Matching powers in a factorization for a hindered plane rotor

(a) A plane rotor has H = −d²/dθ² + V with V = −9/4 − (1/2) cos θ − (27/8) cos 2θ + (3/2) cos 3θ − (9/8) cos 4θ, on 2π-periodic functions and in units of its rotational constant. E₀ is its lowest energy. Choose the factorization so as to cancel as much of V as possible. Does it give E₀ exactly?
(b) As in (a), with V = −17/8 − (1/2) cos θ − (13/4) cos 2θ + (3/2) cos 3θ − (9/8) cos 4θ.
(c) As in (a), with V = −15/8 − (1/2) cos θ − 3 cos 2θ + (3/2) cos 3θ − (9/8) cos 4θ.

Bounds are rounded outwards (lower ones down, upper ones up). Gaps and percentages come from the rounded numbers as printed.

(a) The ground state has no node, so work among states even in θ. With c = cos θ ∈ [−1, 1], V = −9c⁴ + 6c³ + 9c²/4 − 5c.

For real W(θ), integrating ‖ψ′ + Wψ‖² by parts gives H = A†A + U, with A = d/dθ + W and U = V + W′ − W². As A†A ≥ 0, E₀ ≥ inf U, and a number lies under U if the difference can be written with no negative term. Take W = (ac + b) sin θ, and cancel the coefficients in U of
  c⁴: a² − 9 = 0, take a = 3
  c³: 2ab + 6 = 6b + 6 = 0, so b = −1

With W = (3c − 1) sin θ,
  W′ = 6c² − c − 3 and W² = −9c⁴ + 6c³ + 8c² − 6c + 1
  U = c²/4 − 4
  U + 4 = c²/4 ≥ 0
so E₀ ≥ −4, though not with equality, as U isn't constant.

It pays to cancel less. For W = (23c/8 − 1) sin θ,
  W′ = 23c²/4 − c − 23/8 and W² = −529c⁴/64 + 23c³/4 + 465c²/64 − 23c/4 + 1
  U = −47c⁴/64 + c³/4 + 47c²/64 − c/4 − 31/8
  U + 39/10 = −47c⁴/64 + c³/4 + 47c²/64 − c/4 + 1/40 = (c − 1/6)²[(c + 1)(71/96 − 47c/64) + 13/768] + (7c/3456 + 551/138240) ≥ 0
so E₀ ≥ −39/10 = −3.9.

Upper bound. The mean energy of any trial state is at least E₀. Take ψ = 1 + 3c, so that ψ′ = −3 sin θ. Averaging over the normalized measure, ⟨cⁿ⁺²⟩/⟨cⁿ⟩ = (n + 1)/(n + 2) and odd moments vanish, so ⟨c²⟩ = 1/2, ⟨c⁴⟩ = 3/8 and ⟨c⁶⟩ = 5/16. Then
  norm = ⟨9c² + 6c + 1⟩ = 9/2 + 1 = 11/2
  kinetic = ⟨−9c² + 9⟩ = −9/2 + 9 = 9/2
  potential = ⟨−81c⁶ + 189c⁴/4 − 51c³/2 − 111c²/4 − 5c⟩ = −405/16 + 567/32 − 111/8 = −687/32
and E₀ ≤ (9/2 − 687/32)/(11/2) = −543/176 < −3.08.

A more flexible state does better. Take ψ = 1 + c + 5c², so that ψ′ = (−10c − 1) sin θ. With ⟨c⁸⟩ = 35/128 as well,
  norm = ⟨25c⁴ + 10c³ + 11c² + 2c + 1⟩ = 75/8 + 11/2 + 1 = 127/8
  kinetic = ⟨−100c⁴ − 20c³ + 99c² + 20c + 1⟩ = −75/2 + 99/2 + 1 = 13
  potential = ⟨−225c⁸ + 60c⁷ + 69c⁶/4 − 109c⁵/2 − 89c⁴/4 − 89c³/2 − 31c²/4 − 5c⟩ = −7875/128 + 345/64 − 267/32 − 31/8 = −8749/128
and E₀ ≤ (13 − 8749/128)/(127/8) = −7085/2032 < −3.48.

So −3.90 ≤ E₀ ≤ −3.48, a gap of 11% of the zero-point energy (3.96). Numerically (uncertified) E₀ ≈ −3.786. On the same scale the lower bounds −4.00 and −3.90 miss it by 5.4% and 2.9%, and the upper bounds −3.08 and −3.48 by 18% and 7.7%.

(b) With c = cos θ ∈ [−1, 1], V = −9c⁴ + 6c³ + 5c²/2 − 5c.

Take W = (ac + b) sin θ, and cancel the coefficients in U of
  c⁴: a² − 9 = 0, take a = 3
  c³: 2ab + 6 = 6b + 6 = 0, so b = −1

With W = (3c − 1) sin θ,
  W′ = 6c² − c − 3 and W² = −9c⁴ + 6c³ + 8c² − 6c + 1
  U = c²/2 − 4
  U + 4 = c²/2 ≥ 0
so E₀ ≥ −4, though not with equality, as U isn't constant.

It pays to cancel less. For W = (11c/4 − 1) sin θ,
  W′ = 11c²/2 − c − 11/4 and W² = −121c⁴/16 + 11c³/2 + 105c²/16 − 11c/2 + 1
  U = −23c⁴/16 + c³/2 + 23c²/16 − c/2 − 15/4
  U + 19/5 = −23c⁴/16 + c³/2 + 23c²/16 − c/2 + 1/20 = (c − 1/6)²[(c + 1)(35/24 − 23c/16) + 5/192] + (101/11520 − 5c/864) ≥ 0
so E₀ ≥ −19/5 = −3.8.

Upper bound. Take ψ = 1 + 3c, so that ψ′ = −3 sin θ. Averaging over the normalized measure, ⟨cⁿ⁺²⟩/⟨cⁿ⟩ = (n + 1)/(n + 2) and odd moments vanish, so ⟨c²⟩ = 1/2, ⟨c⁴⟩ = 3/8 and ⟨c⁶⟩ = 5/16. Then
  norm = ⟨9c² + 6c + 1⟩ = 9/2 + 1 = 11/2
  kinetic = ⟨−9c² + 9⟩ = −9/2 + 9 = 9/2
  potential = ⟨−81c⁶ + 99c⁴/2 − 24c³ − 55c²/2 − 5c⟩ = −405/16 + 297/16 − 55/4 = −41/2
and E₀ ≤ (9/2 − 41/2)/(11/2) = −32/11 < −2.90.

A more flexible state does better. Take ψ = 1 + c + 4c², so that ψ′ = (−8c − 1) sin θ. With ⟨c⁸⟩ = 35/128 as well,
  norm = ⟨16c⁴ + 8c³ + 9c² + 2c + 1⟩ = 6 + 9/2 + 1 = 23/2
  kinetic = ⟨−64c⁴ − 16c³ + 63c² + 16c + 1⟩ = −24 + 63/2 + 1 = 17/2
  potential = ⟨−144c⁸ + 24c⁷ + 7c⁶ − 24c⁵ − 29c⁴/2 − 34c³ − 15c²/2 − 5c⟩ = −315/8 + 35/16 − 87/16 − 15/4 = −371/8
and E₀ ≤ (17/2 − 371/8)/(23/2) = −303/92 < −3.29.

So −3.80 ≤ E₀ ≤ −3.29, a gap of 13% of the zero-point energy (3.93). Numerically (uncertified) E₀ ≈ −3.574. On the same scale the lower bounds −4.00 and −3.80 miss it by 11% and 5.8%, and the upper bounds −2.90 and −3.29 by 17% and 7.2%.

(c) With c = cos θ ∈ [−1, 1], V = −9c⁴ + 6c³ + 3c² − 5c.

Take W = (ac + b) sin θ, and cancel the coefficients in U of
  c⁴: a² − 9 = 0, take a = 3
  c³: 2ab + 6 = 6b + 6 = 0, so b = −1

With W = (3c − 1) sin θ,
  W′ = 6c² − c − 3 and W² = −9c⁴ + 6c³ + 8c² − 6c + 1
  U = c² − 4
  U + 4 = c² ≥ 0
so E₀ ≥ −4, though not with equality, as U isn't constant.

Upper bound. Take ψ = 1 + 3c, so that ψ′ = −3 sin θ. Averaging over the normalized measure, ⟨cⁿ⁺²⟩/⟨cⁿ⟩ = (n + 1)/(n + 2) and odd moments vanish, so ⟨c²⟩ = 1/2, ⟨c⁴⟩ = 3/8 and ⟨c⁶⟩ = 5/16. Then
  norm = ⟨9c² + 6c + 1⟩ = 9/2 + 1 = 11/2
  kinetic = ⟨−9c² + 9⟩ = −9/2 + 9 = 9/2
  potential = ⟨−81c⁶ + 54c⁴ − 21c³ − 27c² − 5c⟩ = −405/16 + 81/4 − 27/2 = −297/16
and E₀ ≤ (9/2 − 297/16)/(11/2) = −225/88 < −2.55.

A more flexible state does better. Take ψ = 1 + c + 3c², so that ψ′ = (−6c − 1) sin θ. With ⟨c⁸⟩ = 35/128 as well,
  norm = ⟨9c⁴ + 6c³ + 7c² + 2c + 1⟩ = 27/8 + 7/2 + 1 = 63/8
  kinetic = ⟨−36c⁴ − 12c³ + 35c² + 12c + 1⟩ = −27/2 + 35/2 + 1 = 5
  potential = ⟨−81c⁸ − 3c⁵ − 6c⁴ − 23c³ − 7c² − 5c⟩ = −2835/128 − 9/4 − 7/2 = −3571/128
and E₀ ≤ (5 − 3571/128)/(63/8) = −977/336 < −2.90.

So −4.00 ≤ E₀ ≤ −2.90, a gap of 29% of the zero-point energy (3.85). Numerically (uncertified) E₀ ≈ −3.152. On the same scale the lower bound misses it by 22%, and the upper bounds −2.55 and −2.90 by 16% and 6.5%.